Closed-form bounds for a C₁₁H₁₁ radical with one hexagon in the Hubbard model

The molecule is C₁₁H₁₁, with the SMILES [CH2]C(=CC=C)c1ccccc1. Its 11 carbons, numbered in that order, have one π orbital each, and the 11 bonds are 1–2–3–4–5, 6–7–8–9–10–11, 2–6 and 6–11. The Hamiltonian is H = −t Σ hᵢⱼ + U Σ nᵢ↑nᵢ↓, where hᵢⱼ = Σσ (c†ᵢσ cⱼσ + h.c.) hops along a bond. Here t = 1 and U = 8, so energies are in units of t.

We bracket E₀, the lowest energy of this finite lattice model with 11 π electrons, from the bond graph and its spectrum. Working figures are rounded, while bounds come from interval arithmetic.

Bounds are rounded outwards (lower ones down, upper ones up), and working figures to the nearest. Gaps and percentages come from the printed bounds.

The graph is bipartite, with the six atoms 1, 3, 5, 6, 8 and 10 on one sublattice and five on the other, so by Lieb's theorem the ground state has spin 1/2. Its adjacency matrix A has one zero eigenvalue, and the others are ±x, where y = x² solves y⁵ − 11y⁴ + 42y³ − 69y² + 49y − 12 = 0. So x = 2.2216, 1.7321, 1.2399, 1 and 0.7261. Dropping the repulsion gives E₀ ≥ −2Σx ≥ −13.840.

Langer and Mattis's bound splits H − 22 by spin, into two copies of Tσ + 2Σsᵢ(nᵢσ − ½), where Tσ is one spin's hopping and sᵢ = 2nᵢ,−σ − 1 = ±1 is conserved. With s the diagonal matrix of those signs, each is at least −½tr√(A² + 4 − 2(As + sA)). Changing sign on one sublattice reverses only the last term, so by concavity it can be dropped:
E₀ ≥ 22 − tr√(A² + 4) ≈ 22 − 2(2.9892 + 2.6458 + 2.3532 + 2.2361 + 2.1277) − 2 = −4.7040, and the certified bound is E₀ ≥ −4.704.

Counting closed walks avoids the eigenvalues. From tr A² = 22, Jensen's inequality gives E₀ ≥ 22 − 11√(2 + 4) ≥ −4.945. The graph has 11 bonds, 13 two-bond paths, 15 three-bond paths, two three-armed stars and one 6-cycle, so tr A⁴ = 2×11 + 4×13 = 74 and tr A⁶ = 2×11 + 12×13 + 6×15 + 12×2 + 12×1 = 304. The Gauss rule with these moments of y = x² has nodes at the roots of 55y² − 286y + 202, 0.843 and 4.357, with weights 7.378 and 3.622. It can only overestimate √(y + 4), whose fourth derivative is negative, so E₀ ≥ −4.708, which recovers 98% of the 0.241 that Jensen lost.

For upper bounds, let the two spins fill the negative levels of −A with opposite staggered potentials ±Δ. At Δ = 3.8, with ω = √(x² + Δ²), each eigenvalue ±x contributes −x²/ω to the hopping energy and Δ/ω to the total staggered moment.

x | eigenvalues | ω | x²/ω | Δ/ω
2.2216 | 2 | 4.4018 | 1.1212 | 0.8633
1.7321 | 2 | 4.1761 | 0.7184 | 0.9099
1.2399 | 2 | 3.9972 | 0.3846 | 0.9507
1.0000 | 2 | 3.9294 | 0.2545 | 0.9671
0.7261 | 2 | 3.8687 | 0.1363 | 0.9822
0.0000 | 1 | 3.8000 | 0.0000 | 1.0000

The hopping energy is −5.2300, and the moment per atom is m = 0.94058. Each atom's double occupancy is (1 − mᵢ²)/4, and uneven moments only lower the total, so this spin-density wave's repulsion is at most 22(1 − m²) ≈ 2.5368, and E₀ ≤ −2.693. A self-consistent unrestricted determinant reaches −2.700, with |n↑ − n↓| = 0.97 (1, 5), 0.94 (3, 4, 7, 8, 9, 10, 11) and 0.91 (2, 6) on the atoms in brackets.

A product of singlets puts the six-electron ground state on the hexagon {6, 7, 8, 9, 10, 11} (at most −2.0481) and the two-electron one on 2–3 and 4–5 (4 − √20 = −0.4721 each), and leaves one electron on atom 1. The other three bonds average to zero, so E₀ ≤ −2.992.

With the product of singlets, −4.704 ≤ E₀ ≤ −2.992, a gap of 57% of that state's binding energy from separate atoms. Redoing the closed-form constructions at other U gives:

U | E₀ ≥ | ≤ spin-density wave | ≤ product of singlets | gap to the best of these
0.5 | −12.655 | −12.476 | −10.806 | 1.4%
1 | −11.599 | −11.124 | −9.724 | 4.3%
2 | −9.833 | −8.515 | −7.881 | 15%
4 | −7.359 | −5.090 | −5.325 | 38%
16 | −2.622 | −1.367 | −1.552 | 69%